A Delsarte–Yudin test of a Reed–Solomon code of length 5 and dimension 2 over GF(5) with all antipodes as a ground state of 1/r on S¹⁹

N = 50 classical particles lie on the unit sphere in ℝ²⁰, and r is the chord between two. The energy E sums 1/r over all 1225 pairs, and E₀ is its minimum. The candidate is the values of all polynomials of degree below 2 over GF(5) at 5 fixed points, with each symbol replaced by a vertex of a regular simplex in ℝ⁴ centred at 0 and the whole vector normalized, together with their negatives.

Bounds are rounded outwards (lower ones down, upper ones up) after allowing for numerical error, which can move even a round value. Unlike other decimals, differences from a bound (also as percentages) use its printed value, and shares of the slack are rounded so that they add up.

Words that differ in w places have the inner product 1 − (1/4)w. Any 2 symbols determine a word, so inclusion–exclusion counts its partners as 20 at w = 4, 4 at w = 5. The negatives repeat each count with the opposite sign.

With t = x·y = 1 − r²/2, a pair has f(t) = 1/(2 − 2t)^(1/2). The zonal polynomials of S¹⁹ are P₁ = t, P₂ = (20t² − 1)/19, P₃ = (22t³ − 3t)/19, P₄ = (176t⁴ − 44t² + 1)/133, … Decimals are calculated from unrounded values, and then rounded.
t | partners n | f | P₂ | P₃ | P₄
−1 | 1 | 0.5 | 1 | −1 | 1
−1/4 | 4 | 0.6324555 | 1/76 | 13/608 | −17/2128
0 | 40 | 0.7071068 | −1/19 | 0 | 1/133
1/4 | 4 | 0.8164966 | 1/76 | −13/608 | −17/2128
So E/N = ½ Σ n f = 17.29004. The candidate's structure factors S_k = 1 + Σ n P_k are S₁ = 0, S₂ = 0, S₃ = 0, S₄ = 85/38, so it's a 3-design. Any configuration's S_k are sums of squares, and for h = Σ c_k P_k,
2E/N = 50c₀ − h(1) + Σ n (f − h) + Σ_(k≥1) c_k S_k.
A bound needs h ≤ f and c₁, c₂, … ≥ 0.

Interpolating f at its own −1, −1/4, −1/4, 0, 0, 1/4, 1/4 gives Newton coefficients 0.5, 0.1766074, 0.1018331, 0.08065802, 0.06855174, 0.07835789, 0.0926669, and h = 0.7218672 + 0.3891142 P₁ + 0.3062596 P₂ + 0.2547826 P₃ + 0.1912681 P₄ + 0.1241705 P₅ + 0.0486724 P₆. It proves E₀/N ≥ 17.0286, and misses the candidate by (c₄S₄ + c₆S₆)/2 ≈ 0.261.

In an ideal 3-design, the 49 partners would have Σt = −1, Σt² = 3/2, Σt³ = −1. Gauss quadrature puts them at the roots of 58t² + 38t − 1, that is at −0.6805, 0.0253, with weights 3.18, 45.82. Let h touch f nearby. The divided differences of f at −2/3, −2/3, 0, 0 are
order 0: 0.5477226, 0.5477226, 0.7071068, 0.7071068
order 1: 0.1643168, 0.2390763, 0.3535534
order 2: 0.1121394, 0.1717156
order 3: 0.08936435
Newton's products expand as
t + 2/3 = 2/3 + P₁
(t + 2/3)² = 89/180 + (4/3) P₁ + (19/20) P₂
(t + 2/3)²t = 1/15 + (115/198) P₁ + (19/15) P₂ + (19/22) P₃
So h = 0.7186714 + 0.3657394 P₁ + 0.2197272 P₂ + 0.0771783 P₃. The slack f − h = (t + 2/3)²t² f⁽⁴⁾(ξ)/24 is nonnegative, like every derivative of f. Hence E₀/N ≥ (50c₀ − h(1))/2 ≈ (50 × 0.7186714 − 1.381316)/2, and
17.2761 ≤ E₀/N ≤ 17.2901.

These bounds differ by 0.0140, which is 3.5% of the 0.399 saved over random positions. Of the slack, 16.2% comes from t = −1, 9.8% from t = −1/4 and 74.0% from t = 1/4. The candidate is not a ground state: numerical descent reaches a verified E/N ≤ 17.2866, which is below the candidate's E/N by 0.00344, or 25% of the gap. So 17.2761 ≤ E₀/N ≤ 17.2866.

Lower degrees give 17.14 (degree 1, contacts at −0.02) and 17.257 (degree 2, contacts at −1, 0.01).